Completing the square for Li₂H₃⁸⁺ as a piece of the face-centred cubic lattice

Nuclei 1–5, of charges 3, 1, 1, 1, 3, are fixed at (0,0,1), (1,0,0), (2,0,1), (3,1,1) and (4,0,1), in units of 0.5/√2. An electron in ℝ³, at distances r₁, …, r₅ from them, has H = −½Δ − 3/r₁ − 1/r₂ − 1/r₃ − 1/r₄ − 3/r₅ in atomic units. We bound its ground energy E from below by an inequality that holds point by point.

Bounds are rounded outwards (lower ones down, upper ones up). Gaps, and the percentages of them closed, come from the printed numbers.

For any real vector field F, ‖∇ψ + Fψ‖² ≥ 0 shows that E is at least the infimum of W = V + ½div F − ½|F|², V being H's potential. With unit vectors uᵢ pointing away from the nuclei, div uᵢ = 2/rᵢ. So F = 3u₁ + u₂ + u₃ + u₄ + 3u₅ cancels V exactly, but reaches |F| = 9 far away and proves only E ≥ −40.5.

The point group C₂ makes the sites within {1,5} and {2,4} equivalent. The distances are
site | to 1 | to 2 | to 3 | to 4 | to 5
1 | 0 | 0.5 | 0.707 | 1.12 | 1.41
2 | 0.5 | 0 | 0.5 | 0.866 | 1.12
3 | 0.707 | 0.5 | 0 | 0.5 | 0.707

Keep those cusps but let F = Σ fᵢuᵢ weaken with tᵢ = rᵢ/(rᵢ + 0.6). Then V + ½div F = Σ [(fᵢ − Zᵢ)/rᵢ + ½uᵢ·∇fᵢ], Zᵢ being the charges. Tuning the coefficients, and then searching among round ones nearby, gives
f₁ = 3 − 0.9t₁ − 2.7t₁² + 2.2t₁t₂ − 0.1t₁t₃ + 0.6t₁t₄ + 0.9t₁t₅,
f₂ = 1 − 1.9t₂ − 2.1t₂² + 1.5t₂t₁ + 0.9t₂t₃ + 0.4t₂t₄ + t₂t₅,
f₃ = 1 − 5.7t₃ − 4.9t₃² + 2.4t₃(t₁+t₅) + 0.9t₃(t₂+t₄),
and the others by symmetry. Far away every t is 1, so Σ fᵢ = 2×3 + 2×0.8 + (−3) = 4.6 and W = −10.58. At some nearer points, in floating point, with W from the two rounded columns before it:
point | all tᵢ | all fᵢ | V + ½div F | ½F² | W
centroid | 0.54 0.43 0.14 0.43 0.54 | 2.63 0.50 0.57 0.50 2.63 | −11.680 | 0.478 | −12.158
midway 1–2 | 0.29 0.29 0.48 0.62 0.68 | 2.97 0.79 −1.37 0.17 2.34 | −9.926 | 1.147 | −11.073
midway 2–3 | 0.48 0.29 0.29 0.52 0.60 | 2.65 0.79 −0.12 0.35 2.53 | −11.417 | 0.403 | −11.820
midway 1–3 | 0.37 0.37 0.37 0.57 0.64 | 2.92 0.66 −0.58 0.27 2.45 | −10.858 | 0.546 | −11.404
midway 2–4 | 0.56 0.42 0.29 0.42 0.56 | 2.58 0.60 −0.09 0.60 2.58 | −10.995 | 1.322 | −12.317
At a nucleus W stays finite, but can depend on the direction of approach: −10.85 ± 1.45 at 1, −11.34 ± 0.77 at 2 and −11.32 ± 0.06 at 3. The lowest value that a search finds is −12.355, at the distances 0.59, 0.12, 0.59, 0.93, 1.2 from the nuclei. Points prove nothing between them, so interval arithmetic covers space, up to symmetry, with about 200000 boxes, and proves W ≥ −12.36 in all of them and beyond. Hence E ≥ −12.36.

W is concave in the coefficients, so tuning them is a convex problem. The proved floors below come from unrounded coefficients, tuned with a penalty on their size and a margin far away to spare boxes; the last column is the optimum without those, on sample points and uncertified. If ten million boxes give no proof, the penalty is raised, and the table counts only the last try. Gaps are measured from the top of −11.950 ≤ E ≤ −11.907, which 11 Sturmian shells give in 1.4 s.
terms in fᵢ | coefficients | E ≥ | gap/(−E) | boxes | time | optimum
tᵢ | 3 | −16.5 | 39% | 10000 | 0.7 s | −16.4
up to tᵢ² | 6 | −14 | 18% | 30000 | 0.6 s | −13.9
up to tᵢ⁴ | 12 | −13.6 | 14% | 500000 | 1.8 s | −13.4
up to tᵢ², tᵢtⱼ | 16 | −12.26 | 3.0% | 1000000 | 7.7 s | −12.24
up to tᵢ³, tᵢtⱼ | 19 | −12.11 | 1.7% | 8000000 | 46 s | −12.10
up to tᵢ⁴, tᵢtⱼ, tᵢ²tⱼ, tᵢtⱼ² | 42 | −12.04 | 1.1% | 10000000 | 62 s | −12.00

From the optimum −13.9, two more powers of tᵢ close 25% of the gap, and the products tᵢtⱼ instead close 83%. Leaving out one product and its symmetric partners lowers the optimum −12.24 to −12.40 for t₁t₂ (0.5 apart) and −12.32 for t₁t₃ (0.707 apart), but widens the fourth row's optimal gap by under a fifth for t₁t₄ (1.12 apart), t₁t₅ (1.41 apart), t₂t₃ (0.5 apart) or t₂t₄ (0.866 apart).